Exactly solvable pieces for the mixed-spin (5/2, 1/2) Heisenberg model on the pendant-spin hexaboride net, J = (1, 1/4, 1/2)

Spins 5/2 (A sites) and 1/2 (B sites) sit on the infinite hexaboride net with one extra site hanging from every site. Its 3D cell has twelve sites (A1 to A6, B1 to B6), and A5(1,0,0) is A5 shifted by (1,0,0) cells. Each cell's 21 bonds form three symmetry classes:
class 1, J₁ = 1: A1–A2, A1–A3, A1–A4, A1–A6, A2–A3, A2–A4, A2–A5, A3–A5, A3–A6, A4–A5, A4–A6, A5–A6 (making octahedra)
class 2, J₂ = 1/4: A1–A5(1,0,0), A2–A6(0,−1,0), A3–A4(0,0,−1) (making dimers)
class 3, J₃ = 1/2: A1–B1, A2–B2, A3–B6, A4–B5, A5–B4, A6–B3 (to the pendant sites, making dimers)
H = Σ J Sᵢ·Sⱼ counts each bond once, with ħ = 1. Bound the ground-state energy per site, e.

Decimal bounds are rounded outwards (lower ones down, upper ones up). Gaps and percentages come from the printed numbers.

Let cₖ be the mean of ⟨S·S⟩ over class k. The classes have 1, 1/4 and 1/2 bonds per site, so e = c₁ + (1/16)c₂ + (1/4)c₃. An operator inequality on a small piece, averaged over its symmetry copies, constrains c₁, c₂ and c₃ in any state. Minimizing e under such constraints gives a lower bound. A piece's sites are numbered as listed, and a sum of spins shares its letter with its quantum number.

Single bonds allow −35/4 ≤ c₁, c₂ ≤ 25/4 for spins 5/2 and 5/2 and −7/4 ≤ c₃ ≤ 5/4 for spins 1/2 and 5/2, so e ≥ −623/64, with the optimum c = (−35/4, −35/4, −7/4).

Stars.
(a) On the five-arm star {A1, B1, A2, A3, A4, A6}, K = S₂+…+S₆ and T = S₁+K give S₁·K = (1/2)T(T+1) − (1/2)K(K+1) − 35/8, with minimum −115/4 at (K, T) = (21/2, 8) (next −105/4 at (19/2, 7), then −95/4 at (17/2, 6)). Its bonds 1–3, 1–4, 1–5, 1–6 (class 1) and 1–2 (class 3) give 4c₁ + c₃ ≥ −115/4, which the last optimum's −147/4 violates.
(b) On the six-arm star {A1, B1, A2, A3, A4, A6, A5(1,0,0)}, K = S₂+…+S₇ and T = S₁+K give S₁·K = (1/2)T(T+1) − (1/2)K(K+1) − 35/8, with minimum −35 at (K, T) = (13, 21/2) (next −65/2 at (12, 19/2), then −30 at (11, 17/2)). Its bonds 1–3, 1–4, 1–5, 1–6 (class 1), 1–7 (class 2) and 1–2 (class 3) give 4c₁ + c₂ + c₃ ≥ −35, which the last optimum's −91/2 violates.
By (a) and (b), e = (3/16)(4c₁ + c₃) + (1/16)(4c₁ + c₂ + c₃) ≥ −345/64 − 35/16 = −485/64, now at c = (−55/8, −25/4, −5/4).

Simplices.
(c) On the triangle {A1, A2, A4}, T = S₁+S₂+S₃ gives S₁·S₂ + S₁·S₃ + S₂·S₃ = (1/2)T(T+1) − 105/8, with minimum −51/4 at T = 1/2 (next −45/4 at 3/2, then −35/4 at 5/2). Its three bonds of class 1 give 3c₁ ≥ −51/4, which the last optimum's −165/8 violates.
The new optimum also rests on a piece of an earlier kind.
(d) On the two-arm star {A1, B1, A5(1,0,0)}, K = S₂+S₃ and T = S₁+K give S₁·K = (1/2)T(T+1) − (1/2)K(K+1) − 35/8, with minimum −10 at (K, T) = (3, 1/2) (next −17/2 at (3, 3/2), then −7 at (2, 1/2)). Its bonds 1–3 (class 2) and 1–2 (class 3) give c₂ + c₃ ≥ −10, which the last optimum's −15/2 satisfies.
By c₃ ≥ −7/4, (d) and (c), e = (3/16)c₃ + (1/16)(c₂ + c₃) + (1/3)(3c₁) ≥ −21/64 − 5/8 − 17/4 = −333/64, now at c = (−17/4, −33/4, −7/4).

Complete multipartite pieces gain nothing, as c = (−17/4, −33/4, −7/4) still satisfies the one inequality kept for these pieces: 8c₁ ≥ −34, from equal weights on the square pyramid {A1, A2, A6, A3, A4}.

Pieces with weighted inner bonds.
(e) On the 6-site piece {A1, B1, A2, A6, A3, A4}, K = S₃+S₄, L = S₅+S₆, M = K+L, N = S₂+M and T = S₁+N give 12S₁·N + 5K·L = 6T(T+1) − 6N(N+1) + (5/2)M(M+1) − (5/2)L(L+1) − (5/2)K(K+1) − 105/2, with minimum −270 at (K, L, M, N, T) = (5, 5, 5, 11/2, 3) and (5, 5, 6, 13/2, 4) (next −265 at (5, 5, 4, 9/2, 2) and (5, 5, 7, 15/2, 5)). Its bonds 1–3, 1–4, 1–5, 1–6, 3–5, 3–6, 4–5, 4–6 (class 1) and 1–2 (class 3), counted with their weights, give 68c₁ + 12c₃ ≥ −270, which the last optimum's −310 violates.
(f) On the 7-site piece {A1, B1, A5(1,0,0), A2, A6, A3, A4}, K = S₄+S₅, L = S₆+S₇, M = K+L, N = S₂+S₃+M and T = S₁+N give 12S₁·N + 5K·L = 6T(T+1) − 6N(N+1) + (5/2)M(M+1) − (5/2)L(L+1) − (5/2)K(K+1) − 105/2, with minimum −345 at (K, L, M, N, T) = (5, 5, 5, 8, 11/2) and (5, 5, 6, 9, 13/2) (next −340 at (5, 5, 4, 7, 9/2) and (5, 5, 7, 10, 15/2)). Its bonds 1–4, 1–5, 1–6, 1–7, 4–6, 4–7, 5–6, 5–7 (class 1), 1–3 (class 2) and 1–2 (class 3), counted with their weights, give 68c₁ + 12c₂ + 12c₃ ≥ −345, which the last optimum's −409 violates.
By c₃ ≥ −7/4, (e) and (f), e = (5/68)c₃ + (31/3264)(68c₁ + 12c₃) + (1/192)(68c₁ + 12c₂ + 12c₃) ≥ −35/272 − 1395/544 − 115/64 = −4885/1088, now at c = (−249/68, −25/4, −7/4).

Trial states give upper bounds.
Point the spins in a plane, with A1 at 0°, A2 at 120°, A3 at 240°, A4 at 240°, A5 at 0°, A6 at 120°, B1 at 180°, B2 at 300°, B3 at 300°, B4 at 180°, B5 at 60°, B6 at 60°, and turn them by 180°, 180° and 180° per cell along the three axes. Then c₁ = (25/4)cos 120°, c₂ = (25/4)cos 180° and c₃ = (5/4)cos 180°, so e ≤ −245/64 < −3.8281.
Or isolate the octahedron {A1, A5, A2, A6, A3, A4}, repeated in every cell, and leave the other six spins unpolarized. Rotation-averaged ground states make all other bonds vanish. On {A1, A5, A2, A6, A3, A4}, K = S₁+S₂, L = S₃+S₄, M = S₅+S₆ and T = K+L+M give K·L + K·M + L·M = (1/2)T(T+1) − (1/2)M(M+1) − (1/2)L(L+1) − (1/2)K(K+1), with minimum −45 at (K, L, M, T) = (5, 5, 5, 0). So e ≤ (−45)/12 = −15/4 = −3.75.

Each row keeps the pieces above it, except in the last column. Gaps run from the exact fractions above to the −245/64 of the coplanar state, relative to its magnitude.
pieces added | inequalities kept for these pieces (the strongest for each left side) | e ≥ | gap | e ≥ from these and single bonds
single bonds | 6 | −9.7344 | 154% | −9.7344
stars | 13 | −7.5782 | 98% | −7.5782
simplices | 1 | −5.2032 | 36% | −5.2344
complete multipartite pieces | 1 | −5.2032 | 36% | −5.2344
pieces with weighted inner bonds | 120 | −4.4899 | 17% | −4.4899
The last column also rests on:
  for simplices, e = (1/16)c₂ + (1/4)c₃ + (1/3)(3c₁) ≥ −35/64 − 7/16 − 17/4 = −335/64
  for complete multipartite pieces, e = (1/16)c₂ + (1/4)c₃ + (1/8)(8c₁) ≥ −35/64 − 7/16 − 17/4 = −335/64
Of the inequalities kept in all rows together, 128 aren't printed above, as no bound in the table needs them.

So −4.4899 ≤ e ≤ −3.8281. The coplanar state, with c = (−25/8, −25/4, −5/4), leaves slack 1/2 in c₃ ≥ −7/4, 85/2 in (e) and 85/2 in (f). Multiplied by 5/68, 31/3264 and 1/192, that is 6%, 61% and 33% of the gap of 45/68. With e ≤ −245/64, single bonds and the lettered inequalities force −4.192 ≤ c₁ ≤ −2.875; c₂ ≤ 4.339.

Varying J₃ alone also uses:
  12c₁ ≥ −45, from weights 2 (1–2, 1–3, 1–4, 1–5) and 1 (2–4, 2–5, 3–4, 3–5) on the square pyramid {A1, A2, A6, A3, A4}
  12c₁ + 2c₂ ≥ −115/2, from weights 2 (1–2, 1–3, 1–4, 1–5, 1–6) and 1 (3–5, 3–6, 4–5, 4–6) on the 6-site piece {A1, A5(1,0,0), A2, A6, A3, A4}
The bound is then a broken line:
J₃ | optimal c | e ≥
0 to 6/17 | (−15/4, −25/4, −5/4) | −265/64 − (5/8)J₃
6/17 to 2 | (−249/68, −25/4, −7/4) | −4409/1088 − (7/8)J₃